Building the Kantorovich potential of three electrons on 11 sites of a simple cubic lattice

A finite lattice model has three electrons, at most two per site. The sites are A (1,0,0), B (1,1,0), C (1,0,1), D (0,1,1), E (1,1,1), F (2,1,1), G (0,2,1), H (1,2,1), J (1,0,2), K (1,1,2), L (1,1,3). The Coulomb pair energy 60/r is rounded to w = 60, 42, 35, 30, 27, 24, 20, 19 at squared distances r² = 1, 2, 3, 4, 5, 6, 9, 10. A pair on one site has w = 120. The mean occupations are ρ = A 0.3, B 0.1, C 0.1, D 0.3, E 0.3, F 0.3, G 0.4, H 0.4, J 0.4, K 0.2, L 0.2. A plan is a mixture of configurations (lists of occupied sites) with these means, and V is the least mean repulsion of any plan. No quantum state with these occupations has less.

The pair energies are
    A   B   C   D   E   F   G   H   J   K   L
A 120  60  60  35  42  35  24  27  30  27  19
B     120  42  42  60  42  35  42  27  30  20
C         120  42  60  42  27  30  60  42  27
D             120  60  30  60  42  35  42  27
E                 120  60  42  60  42  60  30
F                     120  27  42  35  42  27
G                         120  60  24  35  24
H                             120  27  42  27
J                                 120  60  42
K                                     120  60
L                                         120

Given any potential u on the sites, call a configuration's repulsion minus its sum of u its net energy. If c is the lowest of the 275 net energies, averaging gives V ≥ c + Σ u_i ρ_i. Start from the potential of ρ less the one unit of charge nearest the site (its own first), rounded: u = A 56, B 68, C 72, D 73, E 94, F 67, G 62, H 71, J 62, K 77, L 50. The lowest are EGJ, EGL, with c = 108 − 94 − 62 − 62 = −110, so V ≥ −110 + 204.4 = 94.4.

If every lowest configuration has at most k electrons in a set S, but ρ(S) > k, raising u on S by δ gains δ(ρ(S) − k), until a fuller configuration ties. Each step scans many sets for an S with a large gain. It lists the configurations that are lowest, then one that ties with them soonest and its present net energy.
1. S = ABCDFJ has ρ = 1.5 but gets at most 1 from EGJ, EGL. BGJ has 2 there, at 86 − 68 − 62 − 62 = −106, so δ = 4. Now u = (60, 72, 76, 77, 94, 71, 62, 71, 66, 77, 50), c = −114, V ≥ 96.4.
2. S = ABCDEHK has ρ = 1.7 but gets 1 from BGJ, DFJ, DFL, EGJ. AEL has 2 there, at 91 − 60 − 94 − 50 = −113, so δ = 1. Now u = (61, 73, 77, 78, 95, 71, 62, 72, 66, 78, 50), c = −115, V ≥ 97.1.
3. S = ABDEFGH has ρ = 2.1 but gets at most 2 from AEL, AGK, AHJ, AHK, BDK, BGJ, BHJ, CHL, DFJ, DFL, EGJ. ADF has 3 there, at 100 − 61 − 78 − 71 = −110, so δ = 5. Now u = (66, 78, 77, 83, 100, 76, 67, 77, 66, 78, 50), c = −125, V ≥ 97.6.
4. S = DGH has ρ = 1.1 but gets at most 1 from ADF, AEG, AEL, AGK, AHJ, AHK, BDK, BGJ, BHJ, DFJ, DFL, EGJ. CDH has 2 there, at 114 − 77 − 83 − 77 = −123, so δ = 2. Now u = (66, 78, 77, 85, 100, 76, 69, 79, 66, 78, 50), c = −127, V ≥ 97.8.
5. S = FGH has ρ = 1.1 but gets at most 1 from ADF, AEG, AGK, AHJ, AHK, BDK, BGJ, BHJ, CDH, DFJ, DFL, EGJ. CFG has 2 there, at 96 − 77 − 76 − 69 = −126, so δ = 1. Now u = (66, 78, 77, 85, 100, 77, 70, 80, 66, 78, 50), c = −128, V ≥ 97.9.

The lowest configurations can now be mixed into ρ, and such a plan attains the bound:
probability | configuration | repulsion | sum of u
0.25 | EGJ | 42 + 42 + 24 = 108 | 236
0.2 | DFL | 30 + 27 + 27 = 84 | 212
0.15 | AHK | 27 + 27 + 42 = 96 | 224
0.1 | BHJ | 42 + 27 + 27 = 96 | 224
0.05 | AEG | 42 + 24 + 42 = 108 | 236
0.05 | AGK | 24 + 27 + 35 = 86 | 214
0.05 | AHJ | 27 + 30 + 27 = 84 | 212
0.05 | CDH | 42 + 30 + 42 = 114 | 242
0.05 | CFG | 42 + 27 + 27 = 96 | 224
0.05 | DFH | 30 + 42 + 42 = 114 | 242
Hence V = 0.25·108 + 0.2·84 + 0.15·96 + 0.1·96 + 0.05·108 + 0.05·86 + 0.05·84 + 0.05·114 + 0.05·96 + 0.05·114 = 97.9, which is 116.88 below the mean field, ½Σ_ij w_ij ρ_i ρ_j = 214.78. Relative to that 116.88, the gap was 3.0% initially, 1.3% after step 1, 0.26% after step 3 and 0.086% after step 4.

Other starting points would have given:
trial potential | u, rounded | lowest | V ≥ | gap
zero | 0, 0, 0, 0, 0, 0, 0, 0, 0, 0, 0 | AGL | 67 | 26%
the Hartree potential Σ_j w_ij ρ_j | 123, 129, 138, 151, 172, 137, 146, 155, 140, 149, 109 | EGJ | 79.6 | 16%
the Fermi–Amaldi potential, 2/3 of Σ_j w_ij ρ_j | 82, 86, 92, 100, 115, 92, 97, 103, 93, 100, 73 | EGJ | 89.3 | 7.4%